Whole electrons as constraints: N₂⁻ as its bond stretches, (11e, 8o)

The bond length is set to r = 1.19, 2.4, 3 and 3.8 Å. At each point H is the Coulomb Hamiltonian of 11 electrons in the 8 active orbitals of a ²B₃g CASSCF/cc-pVDZ solution, with 2 inner orbitals (1 ag, 1 b₁u) kept full. This finite model is defined by its integrals in double precision, and its lower bounds say nothing about the continuum.

The active orbitals are rotated to diagonalize their Löwdin population on one side of the bond, A (N1), assigned to A if that exceeds ½, and made natural within each side. At 3.8 Å, A has orbitals 1, 2, 3 and 4 of these (D2h labels; each is a mixture of the two symmetries shown):
1 (ag/b₁u): N1 2sσ
2 (b₃g/b₂u): N1 2pπ
3 (ag/b₁u): N1 2pσ
4 (b₂g/b₃u): N1 2pπ
5 (ag/b₁u): N2 2sσ
6 (b₃g/b₂u): N2 2pπ
7 (ag/b₁u): N2 2pσ
8 (b₂g/b₃u): N2 2pπ

E(r) is H's lowest doublet eigenvalue, in millihartree (mEh) from −108.926 hartree, and the stretching energy is E(3.8 Å) − E(1.19 Å). Do the density-matrix lower bounds share out fractions of an electron, and what does it buy to forbid that?

Energy bounds are rounded outwards (lower ones down, upper ones up). The gaps and percentages that follow come from the printed numbers.

⟨H⟩ is linear in the one- and two-electron density matrices (the moments), so its minimum under conditions that every state obeys is a lower bound, here certified in interval arithmetic. The minimizing moments are called the optimum. With annihilators a, occupations n = a†a and their total N, ⟨B†B⟩ ≥ 0 for any linear combination B of monomials aa (D), a†a† (Q) or a†a (G). For aaa (T1) or a†aa (T2), the three-electron terms cancel in ⟨B†B + BB†⟩ ≥ 0. T2′ is ⟨B†B + CC†⟩ ≥ 0, where C is of type a†aa and B adds single annihilators to it. The moments are averaged over the doublet (Ψ's below, too), and obey the sum rules ⟨S²⟩ = 3/4 and ⟨X(N − 11)⟩ = 0 for X = 1 or a†a.

A count K, meaning a sum of occupations with integer coefficients, has integer eigenvalues, so ⟨(K − j)(K − j − 1)⟩ ≥ 0 for every whole j. This cut is linear in the moments. It says that if ⟨K⟩ has the fractional part f, then K's variance is at least f(1 − f), where G only asks for 0.

Full CI gives a numerically exact trial state Ψ, and a stretching energy of 303.681 mEh. Each lower bound below is followed by its gap to the trial energy, as a share of that. N_A counts the active electrons on A, and is listed by its mean and variance (rounded and uncertified). A ! marks a variance that no state could have.
r | E ≤ | N_A in Ψ | E ≥ by DQG | its N_A | E ≥ by DQG+T1+T2′ | its N_A
1.19 Å | −0.195 | 5.500, 0.745 | −12.36 (4.0%) | 5.500, 0.710 | −1.157 (0.32%) | 5.500, 0.737
2.4 Å | 258.7 | 5.500, 0.277 | 198.3 (20%) | 5.500, 0.093 ! | 207.7 (17%) | 5.500, 0.087 !
3 Å | 292.41 | 5.500, 0.254 | 207.3 (28%) | 5.500, 0.019 ! | 211.0 (27%) | 5.500, 0.017 !
3.8 Å | 303.486 | 5.500, 0.250 | 204.4 (33%) | 5.500, 0.002 ! | 205.5 (32%) | 5.500, 0.001 !
So at 3.8 Å, DQG and DQG+T1+T2′ share the charge between the sides as no state or mixture of states could.

At 3.8 Å, Ψ has the leading weights |22112111⟩ 0.496, |21112211⟩ 0.496, |21212201⟩ 0.0037, |22012121⟩ 0.0037 (digits are occupations), and the mean occupations 2.00, 1.50, 1.00, 1.00, 2.00, 1.50, 1.00, 1.00. The DQG optimum has 2.00, 1.38, 1.06, 1.06, 2.00, 1.38, 1.06, 1.06. A search over coefficients 0 and ±1 now adds, at first one at a time, cuts that are violated by over 0.001 (n with no arrow counts both spins). Each line describes the optimum under the cuts above it, only the first few are shown, and a sum marked ≈ was taken before rounding. From DQG, each line's cut is the best of up to six tried, except an opening one for N_A.

From DQG, where E ≥ 204.4:
K = N_A = n₁ + n₂ + n₃ + n₄ has the mean 2.000 + 1.381 + 1.058 + 1.061 ≈ 5.500 and, from its terms' variances and covariances, the variance 0.000 + 0.236 + 0.055 + 0.057 + 2(0.000 + 0.000 + 0.000 − 0.111 − 0.115 + 0.053) ≈ 0.002, below 0.500×0.500 = 0.250 (in Ψ, 5.500 and 0.250). Imposing ⟨(K − 5)(K − 6)⟩ ≥ 0 gives E ≥ 300.90, with 97% of the gap closed.
K = n₂ + n₆ has the mean 2.886 and the variance 0.004, below 0.886×0.114 = 0.101 (in Ψ, 3.000 and 0.001). Imposing ⟨(K − 2)(K − 3)⟩ ≥ 0 gives E ≥ 301.11, with 98% of the gap closed so far.

From DQG+T1+T2′, where E ≥ 205.5:
K = N_A = n₁ + n₂ + n₃ + n₄ has the mean 5.500 and the variance 0.001, below 0.500×0.500 = 0.250 (in Ψ, 5.500 and 0.250). Imposing ⟨(K − 5)(K − 6)⟩ ≥ 0 gives E ≥ 302.780, with 99.3% of the gap closed.
K = n₂ + n₆ has the mean 2.9874 and the variance 0.0036, below 0.9874×0.0126 = 0.0124 (in Ψ, 2.9997 and 0.0007). Imposing ⟨(K − 2)(K − 3)⟩ ≥ 0 gains next to nothing.

At 2.4 Å, the orbitals are 1 [N1 2sσ, ag/b₁u], 2 [N1 2pπ, b₃g/b₂u], 3 [N1 2pσ, ag/b₁u], 4 [N1 2pπ, b₂g/b₃u], 5 [N2 2sσ, ag/b₁u], 6 [N2 2pπ, b₃g/b₂u], 7 [N2 2pσ, ag/b₁u] and 8 [N2 2pπ, b₂g/b₃u], with the first 4 on A. Ψ has the leading weights |22112111⟩ 0.361, |21112211⟩ 0.361, |21212201⟩ 0.108, |22012121⟩ 0.108, and the mean occupations 1.99, 1.50, 1.01, 1.00, 1.99, 1.50, 1.01, 1.00. The DQG optimum has 2.00, 1.26, 1.03, 1.22, 2.00, 1.26, 1.03, 1.22.

From DQG, where E ≥ 198.3:
K = N_A = n₁ + n₂ + n₃ + n₄ has the mean 1.996 + 1.256 + 1.034 + 1.215 ≈ 5.500 and, from its terms' variances and covariances, the variance 0.007 + 0.197 + 0.151 + 0.175 + 2(−0.001 − 0.002 − 0.001 − 0.042 − 0.141 − 0.031) ≈ 0.093, below 0.500×0.500 = 0.250 (in Ψ, 5.500 and 0.277). Imposing ⟨(K − 5)(K − 6)⟩ ≥ 0 gives E ≥ 223.6, with 42% of the gap closed.
K = n₂ + n₆ has the mean 2.487 and the variance 0.022, below 0.487×0.513 = 0.250 (in Ψ, 2.996 and 0.009). Imposing ⟨(K − 2)(K − 3)⟩ ≥ 0 gives E ≥ 224.5, with 43% of the gap closed so far.
K = n₂ + n₄ has the mean 2.479 and the variance 0.135, below 0.479×0.521 = 0.250 (in Ψ, 2.499 and 0.262). Imposing ⟨(K − 2)(K − 3)⟩ ≥ 0 gives E ≥ 225.9, with 46% of the gap closed so far.

From DQG+T1+T2′, where E ≥ 207.7:
K = N_A = n₁ + n₂ + n₃ + n₄ has the mean 5.500 and the variance 0.087, below 0.500×0.500 = 0.250 (in Ψ, 5.500 and 0.277). Imposing ⟨(K − 5)(K − 6)⟩ ≥ 0 gives E ≥ 233.5, with 51% of the gap closed.
K = n₂ + n₆ has the mean 2.545 and the variance 0.094, below 0.545×0.455 = 0.248 (in Ψ, 2.996 and 0.009). Imposing ⟨(K − 2)(K − 3)⟩ ≥ 0 gives E ≥ 234.0, with 52% of the gap closed so far.

The lower bounds after up to 53 such cuts each (at most 12 a round), with the share of each gap that the cut for N_A alone closes, and that all of them close (– if the search found none violated by over 0.001 at the start, or there was no gap):
r | DQG and cuts | N_A alone | all cuts | DQG+T1+T2′ and cuts | N_A alone | all cuts
1.19 Å | −12.14 (3.9%) | – | 1.8% | −1.157 (0.32%) | – | –
2.4 Å | 226.4 (11%) | 42% (E ≥ 223.6) | 47% | 236.7 (7.2%) | 51% (E ≥ 233.5) | 57%
3 Å | 279.84 (4.1%) | 83% (E ≥ 278.01) | 85% | 284.25 (2.7%) | 89% (E ≥ 283.59) | 90%
3.8 Å | 301.21 (0.75%) | 97% (E ≥ 300.90) | 98% | 302.788 (0.23%) | 99.3% (E ≥ 302.780) | 99.3%

At 3.8 Å, DQG with cuts (17 s, the whole search included) is tighter than DQG+T1+T2′ without (3.4 s). In this orbital space the stretching energy is at least 204.4 − (−0.195) = 204.595 mEh by DQG, and at least 302.788 − (−0.195) = 302.983 by DQG+T1+T2′ and cuts.